Quantum free energy of a uniaxial quartic trap at T = 1

With ħ and Boltzmann's constant 1, H = (p_x² + p_y² + p_z²)/2 + V on the whole of space, and V = 2x² + 2y² − z² + (1/4)(x² + y² + z²)². Bound F = −T ln Z, where Z = tr e^(−H/T).

Bounds are rounded outwards (lower ones down, upper ones up), and the gaps between them come from the printed numbers, unless stated otherwise.

Expanded, V = (1/4)x⁴ + (1/2)x²y² + (1/2)x²z² + (1/4)y⁴ + (1/2)y²z² + (1/4)z⁴ + 2x² + 2y² − z².

Take a Gaussian state centred at 0 with covariances [1/4, 0, 0; 0, 1/4, 0; 0, 0, 7/8] in position and [3/2, 0, 0; 0, 3/2, 0; 0, 0, 1] in momentum. By Wick, ⟨x⁴⟩ = 3/16, ⟨x²y²⟩ = 1/16, ⟨x²z²⟩ = 7/32, ⟨y⁴⟩ = 3/16, ⟨y²z²⟩ = 7/32, ⟨z⁴⟩ = 147/64, ⟨x²⟩ = 1/4, ⟨y²⟩ = 1/4 and ⟨z²⟩ = 7/8, so ⟨H⟩ = 2 + 3/64 + 1/32 + 7/64 + 3/64 + 7/64 + 147/256 + 1/2 + 1/2 − 7/8 = 779/256. The covariances' product has eigenvalues (n + ½)² = 3/8, 3/8, 7/8, and those Bose occupations give the entropy S = Σ[(n + 1)ln(n + 1) − n ln n] ≈ 1.609066. Any state has ⟨H⟩ − TS ≥ F (Gibbs–Bogoliubov), so F ≤ 1.4340.

Oscillator states |n,m,l⟩ of frequencies 5/2, 5/2 and 1 have ⟨H⟩ = (3/50)n² + (2/25)nm + (1/5)nl + (3/50)m² + (1/5)ml + (3/8)l² + (9/4)n + (9/4)m + (3/40)l + 867/400, whose lowest values are 2.168, 2.618, 3.818, 4.478, 4.478, 5.128, 5.128. By Peierls's inequality their Boltzmann factors sum to at most Z, so all those with n, m, l ≤ 9 together give F ≤ 1.3635.

From below, V = (13/4)x² + (13/4)y² + (1/4)z² − 25/16 + P with P = (1/4)(x² + y² + z² − 5/2)² ≥ 0. Dropping P lowers every level, and leaves a harmonic well with floor −25/16 and ω² = 1/2, 13/2, 13/2. The floor plus Σ T ln(2 sinh(ω/2T)), about −1.5625 − 0.3258 + 1.1934 + 1.1934, gives F ≥ 0.4985.

Another split, picked for its gap in a larger basis, is V = 5x² + 5y² + 2z² − 9 + P with P = (1/4)(x² + y² + z² − 6)². Now keep P, and let Π project on the harmonic well's states of few quanta. The levels of ΠHΠ bound F from above. Replacing P by the smaller PΠ(ΠPΠ)⁻¹ΠP (Bazley–Fox) bounds it from below, and changes only finitely many harmonic levels, so the rest sum exactly. Gaps are relative to the estimated mean energy above V's minimum, Δ ≈ 3.93.
quanta | states | F ≥ | F ≤ | gap/Δ | time
1 | 4 | −1.764 | 2.097 | 98% | <0.01 s
2 | 10 | −0.189 | 1.691 | 48% | <0.01 s
3 | 20 | 0.801 | 1.447 | 16% | 0.01 s
4 | 35 | 1.143 | 1.314 | 4.4% | 0.02 s
6 | 84 | 1.2303 | 1.2377 | 0.19% | 0.06 s
8 | 165 | 1.2322 | 1.2336 | 0.036% | 0.2 s
11 | 364 | 1.232491 | 1.232540 | 0.0012% | 1 s
14 | 680 | 1.2324995 | 1.2325028 | 8.4×10⁻⁵% | 5 s
With 84 states the first levels lie in [2.0332, 2.0338], [2.528, 2.531], [3.700, 3.704], [4.405, 4.407], [4.405, 4.407], [5.00, 5.06], [5.050, 5.053]. With the first split, 84 states would leave an unrounded gap of 2.4% of Δ. That split's harmonic bound beats the first row's lower bound.

These are the bounds on F over a range of temperatures, with each simple method's parameters chosen anew.
T | harmonic: F ≥ | 680 states | Gaussian: F ≤ | Peierls: F ≤
2 | −2.209 | [−1.217, −1.216] | −0.934 | −1.051
1 | 0.498 | [1.232, 1.233] | 1.434 | 1.364
1/2 | 1.248 | [1.853, 1.854] | 1.998 | 1.967
1/4 | 1.457 | [2.000, 2.001] | 2.103 | 2.096